Temple's bound for LiH₄⁶⁺ as an evenly spaced chain

Nuclei 1–5, of charges 3, 1, 1, 1, 1, are fixed on the z axis at 0, 0.5, 1, 1.5 and 2. An electron in ℝ³, at distances r₁, …, r₅ from them, has H = −½Δ − 3/r₁ − 1/r₂ − 1/r₃ − 1/r₄ − 1/r₅ in atomic units. We enclose its ground energy E from a trial function's mean ⟨H⟩ and variance σ².

Bounds are rounded outwards (lower ones down, upper ones up), and gaps come from the printed numbers. Each basis's ⟨H⟩ and Eckart's numerator are rounded up, and ρ and Eckart's denominator down.

The point group is C∞v, and no two sites are equivalent. The distances, which the sums use unrounded, are
site | to 1 | to 2 | to 3 | to 4 | to 5 | others' charge/distance, summed | ⟨H⟩ in its 1s orbital
1 | 0 | 0.5 | 1 | 1.5 | 2 | 4.17 | −8.41
2 | 0.5 | 0 | 0.5 | 1 | 1.5 | 9.67 | −5.40
3 | 1 | 0.5 | 0 | 0.5 | 1 | 8.00 | −5.21
4 | 1.5 | 1 | 0.5 | 0 | 0.5 | 7.00 | −4.77
5 | 2 | 1.5 | 1 | 0.5 | 0 | 5.17 | −4.13

The ground state has no node, so the group leaves it unchanged, and all trial functions below are invariant too. If ρ is at most the next level of that symmetry, then ⟨(H−E)(H−ρ)⟩ ≥ 0, so E ≥ ⟨H⟩ − σ²/(ρ − ⟨H⟩) once ⟨H⟩ < ρ. Birman–Schwinger with N Sturmian shells on each of the 5 sites and a bounded tail certifies these floors under the first three such levels:
N | lowest | second | third | time
2 | −10.4 | −6.96 | −5.40 | 30 ms
4 | −9.15 | −6.26 | −4.14 | 20 ms
6 | −8.94 | −6.15 | −3.98 | 30 ms
8 | −8.88 | −6.12 | −3.94 | 60 ms
12 | −8.85 | −6.11 | −3.92 | 0.2 s
20 | −8.832 | −6.097 | −3.909 | 1.9 s
So take ρ = −6.1.

As a first trial function u, add up
e^(−1.2r₁²) + 10e^(−10r₁²);
6e^(−1.2r₂²) + 4e^(−10r₂²);
−4e^(−1.2r₃²) + e^(−10r₃²);
2e^(−1.2r₄²) + e^(−10r₄²);
−e^(−1.2r₅²).
With T = −½Δ and V = T − H, normalized u has ⟨T⟩ = 3.95, ⟨V⟩ = 12.43, ‖Tu‖² = 52.6, 2⟨Tu,Vu⟩ = 169.7 and ⟨V²⟩ = 212.2. So ⟨H⟩ is in [−8.49, −8.48] and σ² = ‖Hu‖² − ⟨H⟩² ≈ 52.6 − 169.7 + 212.2 − 71.9, from unrounded integrals, is at most 23.2, which gives E ≥ −8.49 − 23.2/2.38 ≥ −18.3.

Now give each site Gaussians with exponents 0.25×2.5ʲ, j = 0–31 for s, 1–10 for p, 1–6 for d and 2–4 for f, and keep their combinations of that symmetry; the interval integrals take 10 s. Temple uses the Ritz vector, and Lehmann's bound is Temple's maximized over the basis, which grows in j or in angular momentum, whichever gives the smaller σ². The split is the percentage of σ² within 0.04 of a site, from 0.04 to 0.4, and beyond 0.4 (uncertified).
basis | size | ⟨H⟩ | σ² ≤ | split | Temple | Lehmann | its gap/(−E)
s, j≤3 | 20 | −8.483 | 20.8 | 41/52/7 | −17.22 | −12.05 | 40%
s, j≤6 | 35 | −8.806 | 13.6 | 87/13/<1 | −13.84 | −10.11 | 15%
s, j≤10 | 55 | −8.815 | 2.89 | 89/10/1 | −9.88 | −9.18 | 4.1%
s, j≤15 | 80 | −8.815 | 0.588 | 48/45/7 | −9.04 | −8.97 | 1.8%
sp, j≤15 | 130 | −8.8257 | 0.281 | 97/3/<1 | −8.929 | −8.868 | 0.48%
sp, j≤20 | 155 | −8.8257 | 0.0377 | 74/23/3 | −8.840 | −8.838 | 0.14%
sp, j≤25 | 180 | −8.82576 | 0.0127 | 24/67/9 | −8.8305 | −8.8300 | 0.048%
spd, j≤25 | 210 | −8.82587 | 0.00320 | 88/7/5 | −8.8271 | −8.8270 | 0.013%
spd, j≤31 | 240 | −8.825873 | 0.000580 | 36/38/26 | −8.82609 | −8.82607 | 0.0022%
spdf, j≤31 | 255 | −8.825874 | 0.000470 | 41/38/21 | −8.82605 | −8.82604 | 0.0019%
In the last row Temple's bound is 0.000470/2.73 ≈ 0.00017 under ⟨H⟩, and beats the Sturmian floor −8.832.

Raising the top exponent from 232831 to 2.3×10⁷ divides σ² by 7.5 and lifts Temple's bound by 0.089, while the unrounded ⟨H⟩ moves by 4×10⁻⁸. A missing cusp costs variance in proportion to (charge × ψ)² at the site. The best ψ has |ψ| = 2.8 at {1}, |ψ| = 1.3 at {2}, |ψ| = 0.54 at {3}, |ψ| = 0.19 at {4} and |ψ| = 0.052 at {5}, which, counting every site, predicts shares of 97%, 2%, <1%, <1% and <1%; within 0.04 of the sites, the row sp, j≤15 has 97%, 2%, <1%, <1% and <1%. In the row s, j≤6, Lehmann's vector cuts Temple's error, measured from −8.825874, 3.9-fold although only 33% of it is the wanted state; 66% is the last row's second Ritz state, at −6.09.

Leaving out some of the 255 functions moves the two unrounded bounds as follows:
left out | ⟨H⟩ rises by | Lehmann falls by
j>10 | 4.1×10⁻⁵ | 0.23
exponents up to 0.625 | 0.00022 | 0.00076
p | 0.0024 | 0.033
d | 7.9×10⁻⁵ | 0.0021
f | 9.7×10⁻⁷ | 3.2×10⁻⁵
those on {1} | 0.17 | 0.070
those on {2} | 0.0053 | 0.11
those on {3} | 0.00080 | 0.0018
those on {4} | 0.00010 | 0.00022
those on {5} | 8.8×10⁻⁶ | 5.9×10⁻⁵

With ρ = −6.96 from N = 2, Temple's last gap would be 0.00025 in place of 0.00017. Lehmann's method with two levels under ρ = −3.91 gives E ≥ −8.82597. Its floor for the second level of this symmetry, with the second Ritz value, puts that level in [−6.093812, −6.093751], which is [2.73206, 2.73222] above E. By Eckart's inequality, at most (⟨H⟩ − E)/(ρ − E) ≤ 9.6×10⁻⁵/2.72 ≤ 3.6×10⁻⁵ of the last Ritz vector's squared norm lies outside the true state. Altogether −8.82597 ≤ E ≤ −8.825874.